Quantum Max Cut on a graph with 11 vertices and 14 edges

On 11 qubits, hᵢⱼ = (1 − SWAPᵢⱼ)/2 projects on a singlet. Bound the top eigenvalue λ of Σ hᵢⱼ over the 14 edges 1–2, 1–3, 2–3, 3–4, 4–5, 4–7, 4–8, 5–6, 6–7, 6–8, 6–11, 9–10, 9–11, 10–11.

Bounds are rounded outwards (lower ones down, upper ones up). Percentages come from the printed bounds, and the share of λ that the matching achieves is rounded down.

Any state's score bounds λ from below. A maximum cut, {1,3,5,7,8,10,11} | {2,4,6,9}, misses 1–3, 10–11, and scores 12/2 as a product state. Singlets on the matching 1–3, 4–8, 6–11, 9–10 leave 1/4 on the other edges, and score 4 + 10/4 = 6.5.

From above, a star of d edges has Σh ≤ (d+1)/2, so the positive parts of 2⟨h⟩ − 1 form a fractional matching. Its dual, yᵢ + yⱼ ≥ 1 with y = 1 on {4,6} and 1/2 on {1,2,3,9,10,11} (0 elsewhere), gives λ ≤ (14 + 5)/2 = 9.5.

Squares of Hermitian operators are nonnegative, and expand by h² = h and {hᵢⱼ, hᵢₖ} = (hᵢⱼ + hᵢₖ − hⱼₖ)/2. Images are under the 48 symmetries generated by (7 8), (9 10), (1 2), (5 7) and (1 9)(2 10)(3 11)(4 6).
  (5 − 2(h₃,₄ + h₄,₅ + h₄,₇ + h₄,₈))² = 25 − 10(h₃,₄ + h₄,₅ + h₄,₇ + h₄,₈) − 2(h₃,₅ + h₃,₇ + h₃,₈ + h₅,₇ + h₅,₈ + h₇,₈), weight 3, 2 images
  (3 − 2(h₁,₂ + h₁,₃ + h₂,₃))² = 9 − 6(h₁,₂ + h₁,₃ + h₂,₃), weight 5, 2 images
The weighted sum is ≥ 0, with constant 2×3×25 + 2×5×9 = 240. Dropping non-edges, each coefficient of −h should reach 30:
  1–2, 9–10: 5×6 = 30
  1–3, 2–3, 9–11, 10–11: 5×6 = 30
  3–4, 6–11: 3×10 = 30
  4–5, 4–7, 4–8, 5–6, 6–7, 6–8: 3×10 = 30
So λ ≤ 240/30 = 8.

Diagonalization certifies 7.96689 ≤ λ ≤ 7.96690. Measured from the lower end, the stars are 19% off and these squares 0.42%. At level k of a hierarchy, a semidefinite program finds the best sum of squares of degree-k polynomials in Paulis or swaps:
  Pauli level 1 (14 moments): λ ≤ 11.7501, 47% off
  swap level 1 (126 moments): λ ≤ 7.9734, 0.082% off
  Pauli level 2 (126 moments): λ ≤ 7.9699, 0.038% off
  swap level 1 plus products of two edges (249 moments, 0.2 s): λ ≤ 7.96690, <0.001% off

Uncertified ⟨h⟩ at swap level 1 (in brackets, the top eigenstate), for one edge of each symmetry class: 0.98 (1.00) on 1–2, 0.26 (0.25) on 1–3, 0.63 (0.63) on 3–4, 0.62 (0.62) on 4–5.

Total spin 11/2 scores 0. For each lower total spin S, the top eigenvalue, and its bound from swap level 1 with ⟨hS²⟩ = S(S+1)⟨h⟩ imposed:
  S = 9/2, irrep [10,1], dimension 11 − 1 = 10: x/2 ≈ 2.963, where x³ − 10x² + 26x − 11 = 0; bound 2.963
  S = 7/2, irrep [9,2], dimension 55 − 11 = 44: 5.289; bound 5.387
  S = 5/2, irrep [8,3], dimension 165 − 55 = 110: 6.643; bound 7.025
  S = 3/2, irrep [7,4], dimension 330 − 165 = 165: 7.967; bound 7.974
  S = 1/2, irrep [6,5], dimension 462 − 330 = 132: 7.872; bound 7.947
Only S = 3/2 has a bound reaching λ.

By the printed squares alone, the matching achieves 6.5/8 ≥ 81.2% of λ.